A local average in the hard-core lattice gas on the checkerboard lattice

The infinite checkerboard lattice has sites A and B in each cell (x,y). The bonds are A–A(1,0), A–B, A–B(1,0), A–B(0,−1), A–B(1,−1), B–B(0,1) and their translates, where a bare letter means cell 0. Each site holds n = 0 or 1 particles. The Boltzmann weight has a factor (1 − nᵢnⱼ) for each bond and (2/3)^nᵢ for each site. Bound ⟨nᵢ⟩ on site B, averaged over the lattice's symmetries, in any periodic Gibbs state.

Bounds are rounded outwards (lower ones down, upper ones up), and the gaps between them come from the printed numbers.

Averaging over lattice symmetries keeps a state Gibbs. In a Gibbs state any finite set of free sites has Boltzmann probabilities given its boundary (the Dobrushin–Lanford–Ruelle equations), but the boundary's distribution is unknown. So any quantity's average lies between its least and greatest conditional mean, and terms that average to zero by symmetry may be added to it first. The tables give these conditional means, with one boundary state for each distinct row of means, and in each ⟨X⟩ is the wanted average. Boundary states that break an exclusion, or leave the free sites no allowed state, cannot occur and are left out.

Let site 0 = A be free, with the boundary 1 = A(1,0), 2 = A(−1,0), 3 = B, 4 = B(1,0), 5 = B(0,−1), 6 = B(1,−1). Take X = n₀ and Y = (n₁ + n₂ + n₃ + n₄ + n₅ + n₆)/6. By symmetry ⟨X⟩ = ⟨Y⟩.
boundary | odds 0:1 | X | Y | X − (12/17)(X − Y) | X − (6/11)(X − Y)
000000 | 3:2 | 2/5 | 0 | 2/17 | 2/11
000001 | 1:0 | 0 | 1/6 | 2/17 | 0.091
000011 | 1:0 | 0 | 1/3 | 0.235 | 2/11
X − (12/17)(X − Y) is least at 000000 and 000001, so ⟨X⟩ ≥ 2/17. X − (6/11)(X − Y) is greatest at 000000 and 000011, so ⟨X⟩ ≤ 2/11.

Let sites 0 = A and 1 = A(1,0) be free, with the boundary 2 = A(−1,0), 3 = B, 4 = B(1,0), 5 = B(0,−1), 6 = B(1,−1), 7 = A(2,0), 8 = B(2,0), 9 = B(2,−1). Take X = (n₀ + n₁)/2, Y = (n₂ + n₃ + n₄ + n₅ + n₆ + n₇ + n₈ + n₉)/8 and V = (n₄ + n₆)/2. By symmetry ⟨X⟩ = ⟨Y⟩ and ⟨X⟩ = ⟨V⟩.
boundary | odds 00:01:10 | X | Y | V | X − (8/17)(X − Y) − (2/17)(X − V) | X − (9/23)(X − Y) − (1/29)(X − V)
00000000 | 3:2:2 | 2/7 | 0 | 0 | 2/17 | 766/4669
00000001 | 3:0:2 | 1/5 | 1/8 | 0 | 0.141 | 0.164
00001000 | 1:0:0 | 0 | 1/8 | 1/2 | 2/17 | 0.066
00001001 | 1:0:0 | 0 | 1/4 | 1/2 | 0.176 | 0.115
00010001 | 1:0:0 | 0 | 1/4 | 0 | 2/17 | 0.098
00011001 | 1:0:0 | 0 | 3/8 | 1/2 | 0.235 | 0.164
X − (8/17)(X − Y) − (2/17)(X − V) is least at 00000000, 00001000 and 00010001, so ⟨X⟩ ≥ 2/17. X − (9/23)(X − Y) − (1/29)(X − V) is greatest at 00000000, so ⟨X⟩ ≤ 766/4669.

Using every such identity gives a linear program for the boundary states' probabilities. Each row below adds one set of free sites, which replaces any that it contains. Gaps are relative to |⟨nᵢ⟩|, which is 0.144 at the last row's midpoint.
region added | unknowns | ⟨nᵢ⟩ ≥ | ⟨nᵢ⟩ ≤ | gap | time
each single site | 7 | 0.117 | 0.182 | 45% | 0.01 s
A, A(1,0) | 17 | 0.117 | 0.164 | 33% | 0.01 s
B(0,−1), A | 41 | 0.133 | 0.154 | 15% | 0.03 s
A, B, A(0,1) | 68 | 0.134 | 0.152 | 13% | 0.04 s
A, A(1,0), A(2,0) | 94 | 0.136 | 0.152 | 11% | 0.05 s
A, B, B(1,0), A(0,1) | 58 | 0.136 | 0.152 | 11% | 0.03 s
A, B, A(1,0), B(1,0), A(0,1) | 241 | 0.1417 | 0.1460 | 3.0% | 0.2 s
A, B, A(1,0), B(2,0), A(0,1), A(1,1) | 367 | 0.1417 | 0.1460 | 3.0% | 0.6 s
A, B, B(1,0), A(0,1), B(0,1), B(1,1), A(0,2) | 142 | 0.1417 | 0.1460 | 3.0% | 0.09 s
A(1,−1), B(1,−1), B(2,−1), A, B, A(1,0), B(1,0), A(0,1) | 297 | 0.1423 | 0.1449 | 1.8% | 0.4 s

In row 9, the range is [0.0000, 0.4001] from one region and its own symmetries alone, [0.1311, 0.1533] with identities between single sites and [0.1409, 0.1475] with those between pairs. The largest shifts, in total variation, that each neighbour alone can cause in a site's distribution sum to as much as 6×2/5 = 2.40, so Dobrushin's criterion does not apply. With the weight (2/3)^(nᵢ) changed to w^(nᵢ), row 9 gives [0.1126, 0.1142] at w = 1/3, [0.1300, 0.1330] at w = 1/2, [0.1487, 0.1540] at w = 4/5 and [0.1520, 0.1578] at w = 7/8.